Casimir inequalities for a spin-(1, 5/2, ½) Heisenberg strip with three sites, one triangle and one pentagon per cell

Each cell n ∈ ℤ has spins aₙ, bₙ and cₙ of lengths 1, 5/2 and ½ (ħ = 1), and

H = Σₙ [aₙ·bₙ + aₙ·cₙ + cₙ·aₙ₊₁ + bₙ·bₙ₊₁ + cₙ·cₙ₊₁].

Bound the ground-state energy per cell, e, in exact rationals by adding angular momenta.

Bounds and percentage ranges are rounded outwards (lower ends down, upper ends up), but a fraction's decimal after ≈ is rounded to the nearest. The gap and percentages come from the printed bounds.

Averaged over n, let x = ⟨aₙ·bₙ⟩, y = ⟨aₙ·cₙ + cₙ·aₙ₊₁⟩/2, z = ⟨bₙ·bₙ₊₁⟩ and u = ⟨cₙ·cₙ₊₁⟩, so that e = x + 2y + z + u. A block here is two groups of spins, with one coupling inside each and one between them. The pairs in a group of total length A add up to [A(A + 1) − Σs(s + 1)]/2, and groups of lengths A ≥ B have a scalar product in [−B(A + 1), AB]. A block's lowest level, averaged over its images under the lattice's symmetries, is a linear inequality on the means, and a linear program combines these.

Single bonds give x ≥ −7/2, y ≥ −1, z ≥ −35/4 and u ≥ −3/4, so e ≥ −7/2 − 2 − 35/4 − 3/4 = −15.

Blocks of three spins:
- a₁·(b₁ + c₁) ≥ −1×(3 + 1), so x + y ≥ −4 (the last optimum had −9/2).
- With c₁ + c₂ of length 0 or 1, a₂·(c₁ + c₂) + 2 c₁·c₂ is at least 0 − 3/2 = −3/2 or −2 + 1/2 = −3/2, so y + u ≥ −3/4 (was −7/4).
- b₂·(b₁ + b₃) ≥ −5/2×(5 + 1), so z ≥ −15/2 (was −35/4).
Then e = (x + y) + (y + u) + z ≥ −4 − 3/4 − 15/2 = −49/4 = −12.25. An optimal point is x = −7/2, y = −1/2, z = −15/2, u = −1/4.

Blocks of four spins:
- a₂·(c₁ + b₂ + c₂) ≥ −1×(7/2 + 1), so x + 2y ≥ −9/2.
- b₂·(b₁ + a₂ + b₃) ≥ −5/2×(6 + 1), so x + 2z ≥ −35/2 (was −37/2).
Then e = (1/2)(x + 2y) + (1/2)(x + 2z) + (y + u) ≥ −9/4 − 35/4 − 3/4 = −47/4 = −11.75. An optimal point is x = −7/2, y = −1/2, z = −7, u = −1/4. Such blocks of five or six gain nothing in x, y, z and u alone.

Bring in the uncoupled p = ⟨bₙ·cₙ + cₙ·bₙ₊₁⟩/2, which must cancel in the end:
- With c₁ + b₂ + c₂ of length 3/2, 5/2 or 7/2, 7 a₂·(c₁ + b₂ + c₂) + 2 (c₁·b₂ + c₁·c₂ + b₂·c₂) is at least −35/2 − 13/2 = −24, −49/2 − 3/2 = −26 or −63/2 + 11/2 = −26, so 7x + 14y + 2u + 4p ≥ −26.
- With c₁ + a₂ + c₂ of length 0, 1 or 2, 2 b₂·(c₁ + a₂ + c₂) + 7 (c₁·a₂ + c₁·c₂ + a₂·c₂) is at least 0 − 49/4 = −49/4, −7 − 21/4 = −49/4 or −14 + 35/4 = −21/4, so 2x + 14y + 7u + 4p ≥ −49/4.
- With b₁ + b₂ of length 0, 1, 2, 3, 4 or 5, −4 c₁·(b₁ + b₂) + b₁·b₂ is at least −35/4, −39/4, −39/4, −35/4, −27/4 or −15/4, so z − 8p ≥ −39/4.
Then e = (1/15)(7x + 14y + 2u + 4p) + (1/35)(2x + 14y + 7u + 4p) + (10/21)(x + 2z) + (2/3)(y + u) + (1/21)(z − 8p) ≥ −26/15 − 7/20 − 25/3 − 1/2 − 13/28 = −239/21 ≈ −11.3810. An optimal point is x = −68/21, y = −11/42, z = −599/84, u = −41/84, p = 55/168.

Bring in the uncoupled q = ⟨aₙ·bₙ₊₁ + bₙ·aₙ₊₁⟩/2, r = ⟨bₙ·cₙ₊₁ + cₙ·bₙ₊₂⟩/2 and t = ⟨bₙ·bₙ₊₂⟩, which must cancel in the end:
- With b₁ + c₁ + a₂ + c₂ + b₃ of length 0, 1, 2, 3, 4, 5, 6 or 7, 12 b₂·(b₁ + c₁ + a₂ + c₂ + b₃) + 5 (b₁·c₁ + b₁·a₂ + b₁·c₂ + b₁·b₃ + c₁·a₂ + c₁·c₂ + c₁·b₃ + a₂·c₂ + a₂·b₃ + c₂·b₃) is at least −105/2, −179/2, −243/2, −285/2, −305/2, −315/2, −315/2 or −305/2, so 12x + 10y + 24z + 5u + 34p + 10q + 10r + 5t ≥ −315/2.
- With b₁ + a₂ + b₃ of length 0, 1, 2, 3, 4, 5 or 6, 12 b₂·(b₁ + a₂ + b₃) + 5 (b₁·a₂ + b₁·b₃ + a₂·b₃) is at least −195/4, −343/4, −471/4, −555/4, −595/4, −615/4 or −615/4, so 12x + 24z + 10q + 5t ≥ −615/4.
- With c₁ + a₂ + c₂ of length 0, 1 or 2, −2 b₁·(c₁ + a₂ + c₂) + 5 (c₁·a₂ + c₁·c₂ + a₂·c₂) is at least 0 − 35/4 = −35/4, −5 − 15/4 = −35/4 or −10 + 25/4 = −15/4, so 10y + 5u − 2p − 2q − 2r ≥ −35/4.
- With c₁ + a₂ + b₃ of length 1, 2, 3 or 4, −8 b₁·(c₁ + a₂ + b₃) + 5 (c₁·a₂ + c₁·b₃ + a₂·b₃) is at least −20 − 95/4 = −175/4, −40 − 55/4 = −215/4, −60 + 5/4 = −235/4 or −80 + 85/4 = −235/4, so 5y − 8p − 3q + 5r − 8t ≥ −235/4.
- c₂·(c₁ + c₃) ≥ −½×(1 + 1), so u ≥ −1/2.
- With b₁ + b₃ of length 0, 1, 2, 3, 4 or 5, −5 a₂·(b₁ + b₃) + b₁·b₃ is at least −35/4, −51/4, −63/4, −71/4, −75/4 or −75/4, so −10q + t ≥ −75/4.
Then e = (31/10500)(12x + 10y + 24z + 5u + 34p + 10q + 10r + 5t) + (1/14)(7x + 14y + 2u + 4p) + (149/13125)(x + 2z) + (11897/315000)(12x + 24z + 10q + 5t) + (1/12)(10y + 5u − 2p − 2q − 2r) + (24/875)(5y − 8p − 3q + 5r − 8t) + (149/350)u + (997/63000)(−10q + t) ≥ −93/200 − 13/7 − 149/750 − 487777/84000 − 35/48 − 282/175 − 149/700 − 997/3360 = −15649/1400 ≈ −11.1779. An optimal point is x = −2321/700, y = −27/200, z = −9929/1400, u = −1/2, p = 1/40, q = 5/2, r = −3/40, t = 25/4.

All two-group blocks of up to six among seven consecutive spins (ordered a₁, b₁, c₁, a₂, …), with 13 unknowns, give e ≥ −11.1679 from 12 inequalities, a separate certificate that is not printed. The uncoupled p, q, r and t were picked with hindsight, by trying subsets of the means in this program's certificate.

From above, take products of blocks in which two groups at full length are coupled to their least total spin. The projection theorem gives the moments, and a bond between blocks has their product. Periods of 1, 2 and 3 cells were searched.
- Single spins, repeated every two cells: point a₁, b₂, c₂ up and b₁, c₁, a₂ down. Then x = −5/2, y = (2×1/2 − 2×1/2)/4 = 0, z = −25/4 and u = −1/4, so e ≤ −9.
- Pairs: nothing lower was found.
- Up to five spins: nothing lower was found.

Numerically, locally translation-invariant density matrices on 7 spins certify e ≥ −11.027 (3 s for the best cluster tried), and a matrix-product state of bond dimension 32 certifies e ≤ −10.449 (3 s). The gap between the rational bounds −11.1679 (from all two-group blocks) and −9 is 2.17, about 21% of |e| ≈ 10.449. By the numerical bounds, the rational lower bound's own error is 6 to 34% of that gap.

The matrix-product state has x = −3.0065, y = −0.1218, z = −6.8238, u = −0.3760, p = 0.0590, q = 2.2779, r = −0.0956 and t = 5.4180 (uncertified). Its excess over −15649/1400, which includes its own error, is the sum of each inequality's slack times its multiplier:

inequality | slack | multiplier | product
12x + 10y + 24z + 5u + 34p + 10q + 10r + 5t ≥ −315/2 | 5.4718 | 31/10500 | 0.0162
7x + 14y + 2u + 4p ≥ −26 | 2.7333 | 1/14 | 0.1952
x + 2z ≥ −35/2 | 0.8459 | 149/13125 | 0.0096
12x + 24z + 10q + 5t ≥ −615/4 | 3.7698 | 11897/315000 | 0.1424
10y + 5u − 2p − 2q − 2r ≥ −35/4 | 1.1694 | 1/12 | 0.0975
5y − 8p − 3q + 5r − 8t ≥ −235/4 | 7.0133 | 24/875 | 0.1924
u ≥ −1/2 | 0.1240 | 149/350 | 0.0528
−10q + t ≥ −75/4 | 1.3890 | 997/63000 | 0.0220

These products, from the rounded means, add up to 0.7281.

With coupling J on the u bonds, e = x + 2y + z + Ju. Keep to coupled pairs. Other blocks then matter too:
- c₁·(a₁ + a₂) ≥ −½×(2 + 1), so y ≥ −3/4.

J | optimal x, y, z, u | e ≥
0 to 1 | −3, −3/4, −29/4, 0 | −47/4
1 to 2 | −7/2, −1/2, −7, −1/4 | −23/2 − (1/4)J
2 to 4 | −7/2, −1/4, −7, −1/2 | −11 − (1/2)J